Choosing moments to bound the energy of an open chain of 10 sites in the attractive Hubbard model

The 10 sites have one orbital each, and the nine bonds are 1–2–…–10. The Hamiltonian is H = −t Σ hᵢⱼ + U Σ nᵢ↑nᵢ↓, where hᵢⱼ = Σσ (c†ᵢσ cⱼσ + h.c.) hops along a bond. Here t = 1 and U = −2, so energies are in units of t.

E₀ is the lowest energy of this finite lattice model with 10 electrons. Which of nine families of constraints raise a lower bound on it most cheaply?

Bounds are rounded outwards (lower ones down, upper ones up). Unless stated otherwise, gaps and percentages come from the printed numbers.

The one-electron levels are ±1.9190, ±1.6825, ±1.3097, ±0.8308 and ±0.2846, so 10 free electrons close a shell below a gap of 0.5692, at a total of −12.05. With the interaction, the best determinant found gives E₀ ≤ −17.171, and a Lanczos vector of spin 0 over 63,504 determinants gives E₀ ≤ −17.908. Their difference, 0.737, serves as the correlation energy.

A ground state makes the matrix ⟨A†B⟩ positive semidefinite for A, B in any list of operators, and has ⟨A†(Σnᵢ − 10)⟩ = 0, so the least ⟨H⟩ under these conditions is a lower bound. The first list has 1, cᵢσ, nᵢ, nᵢ↑nᵢ↓, cᵢ↑cᵢ↓, the spins Sᵢ and their adjoints. Averaging over spin rotations, particle–hole conjugation and the symmetry (1↔10, 2↔9, 3↔8, 4↔7, 5↔6) leaves 120 unknown moments, and the bound is −22.054, which up to rounding is the free value plus U for five pairs. No state has the optimal moments found. They make site 2 empty, single and double with probabilities p₀ = 0.500, p₁ = 0.000 and p₂ = 0.500, for which Cauchy–Schwarz limits √(⟨h₁₂⟩² + ⟨h₂₃⟩²) to √(8p₁)(√p₀ + √p₂) = 0.00, yet they have √(1.715² + 1.000²) = 1.99.

At site 2 the equations of motion are
  [c₂↑, H] = −c₁↑ − c₃↑ − 2n₂↓c₂↑,
  [n₂↓c₂↑, H] = −2n₂↓c₂↑ − (n₂↓c₁↑ − S⁻₂c₁↓ + c†₁↓c₂↑c₂↓) − (n₂↓c₃↑ − S⁻₂c₃↓ + c†₃↓c₂↑c₂↓).
They suggest some of these nine candidates, each taken together with adjoints, spin-rotated images and i ↔ j:
- Hubbard operators: nᵢ↓cᵢ↑ on the 10 sites
- singlet pairs: cᵢ↑cⱼ↓ − cᵢ↓cⱼ↑ on the 9 bonds
- triplet pairs: cᵢ↑cⱼ↑ on the 9 bonds
- spin-dressed electrons: Sᶻᵢcⱼ↑ + S⁻ᵢcⱼ↓ on the 9 bonds
- pair-dressed holes: c†ⱼ↓cᵢ↑cᵢ↓ on the 9 bonds
- exchange operators: Sᵢ·Sⱼ on the 9 bonds
- assisted hops: Σσ (nᵢ,−σ − ½)c†ᵢσ cⱼσ on the 9 bonds
- distant spin dressings: Sᶻᵢcₖ↑ + S⁻ᵢcₖ↓ on the 8 pairs i, k two bonds apart
- two-site density matrices: ρ ⪰ 0 on the 9 bonds

Each round tries every candidate left. The table gives the share of the remaining gap that it closes, and in brackets the moments that it adds. Of those that close at least 2% and a third of the round's largest share, the best per added moment is kept. A row ends when its family is kept. We stop after six rounds. Figures for sets whose bounds aren't printed use unrounded values.

candidate | round 1 | round 2 | round 3 | round 4 | round 5 | round 6
Hubbard operators | 89% (35) | 83% (30)
singlet pairs | 0% (20) | 21% (20) | 0% (20) | <0.1% (20) | 0.3% (20) | 8% (16)
triplet pairs | 0% (20) | 0% (20) | 0% (20) | 0% (20) | 0% (20) | 7% (16)
spin-dressed electrons | 53% (77) | 26% (72) | 24% (108) | 45% (164)
pair-dressed holes | 0% (68) | 27% (68) | 17% (104) | 21% (161) | 30% (210)
exchange operators | 0% (56) | 0% (56) | 0% (56) | 0% (56) | 0% (56) | 0% (56)
assisted hops | 49% (221) | 33% (216) | 0% (216) | 0% (216) | 0% (216) | 1% (208)
distant spin dressings | 0% (65) | 12% (65) | 23% (97)
two-site density matrices | 36% (5)

round | added | moments | largest block | seconds for the kept set | E₀ ≥ | gap/correlation energy
1 | two-site density matrices | 125 | 6 | 0.05 | −20.560 | 360%
2 | Hubbard operators | 155 | 10 | 0.05 | −18.371 | 63%
3 | distant spin dressings | 252 | 18 | 0.1 | −18.265 | 48%
4 | spin-dressed electrons | 416 | 27 | 0.1 | −18.106 | 27%
5 | pair-dressed holes | 626 | 36 | 0.2 | −18.046 | 19%
6 | singlet pairs | 642 | 36 | 0.2 | −18.035 | 17%

The pair-dressed holes work together with the two-site density matrices: they raise the bound by under 0.001 in round 1, but by 0.709 in round 2. Once the Hubbard operators are in, the gain from assisted hops falls from 0.866 to under 0.001. Leaving one family out of the final set multiplies its gap by 1.00 (two-site density matrices), 7.5 (Hubbard operators), 1.74 (distant spin dressings), 2.2 (spin-dressed electrons), 1.56 (pair-dressed holes) and 1.09 (singlet pairs).

Here are some uncertified moments of the optima found, beside the symmetry-averaged trial state's. Some spin correlations are left out.

moment | round 1 | round 2 | round 6 | trial state
⟨n₁↑n₁↓⟩ | 0.421 | 0.394 | 0.375 | 0.360
⟨n₂↑n₂↓⟩ | 0.421 | 0.343 | 0.336 | 0.331
⟨n₃↑n₃↓⟩ | 0.439 | 0.367 | 0.343 | 0.331
⟨n₄↑n₄↓⟩ | 0.441 | 0.355 | 0.338 | 0.328
⟨n₅↑n₅↓⟩ | 0.442 | 0.360 | 0.342 | 0.328
⟨h₁₂⟩ | 1.460 | 1.487 | 1.508 | 1.580
⟨h₂₃⟩ | 1.290 | 1.054 | 0.988 | 0.919
⟨h₃₄⟩ | 1.286 | 1.252 | 1.342 | 1.412
⟨h₄₅⟩ | 1.277 | 1.143 | 1.053 | 0.995
⟨h₅₆⟩ | 1.278 | 1.220 | 1.313 | 1.386
⟨S₁·S₂⟩ | – | – | −0.153 | −0.166
⟨S₂·S₃⟩ | – | – | −0.072 | −0.068
⟨S₃·S₄⟩ | – | – | −0.121 | −0.136
⟨S₄·S₅⟩ | – | – | −0.079 | −0.077

The mean occupations per one-electron orbital, each rounded on its own, are:

level | round 1 | round 2 | round 6 | trial state
−1.9190 | 2.000 | 1.968 | 1.949 | 1.952
−1.6825 | 1.988 | 1.959 | 1.946 | 1.944
−1.3097 | 1.998 | 1.934 | 1.928 | 1.928
−0.8308 | 1.956 | 1.857 | 1.881 | 1.892
−0.2846 | 1.946 | 1.495 | 1.657 | 1.798
0.2846 | 0.054 | 0.505 | 0.343 | 0.202
0.8308 | 0.044 | 0.143 | 0.119 | 0.108
1.3097 | 0.002 | 0.066 | 0.072 | 0.072
1.6825 | 0.012 | 0.041 | 0.054 | 0.056
1.9190 | 0.0002 | 0.032 | 0.051 | 0.048

With the multipliers checked in interval arithmetic, the families kept give −18.035 ≤ E₀ ≤ −17.908. For other values of U, here is the bracket with the first list and Hubbard operators, and the share of it that one more family closes.

U | −8 | 1 | 2 | 4 | 8 | 16
E₀ ≤ | −43.074 | −9.766 | −7.908 | −5.380 | −3.074 | −1.602
E₀ ≥ | −43.924 | −9.933 | −8.371 | −6.218 | −3.924 | −2.161
singlet pairs | 0% | 0% | 0% | 0% | 0% | 0%
triplet pairs | 0% | 0% | 0% | 0% | 0% | 0%
spin-dressed electrons | 12% | 53% | 55% | 55% | 56% | 59%
pair-dressed holes | 19% | 12% | 10% | 9% | 6% | 2%
exchange operators | 0% | 0% | 0% | 0% | 0% | 0%
assisted hops | 0% | 0% | 0% | 0% | 0% | 0%
distant spin dressings | 3% | 43% | 38% | 30% | 21% | 10%
two-site density matrices | 0% | 0% | 0% | 0% | 0% | 0%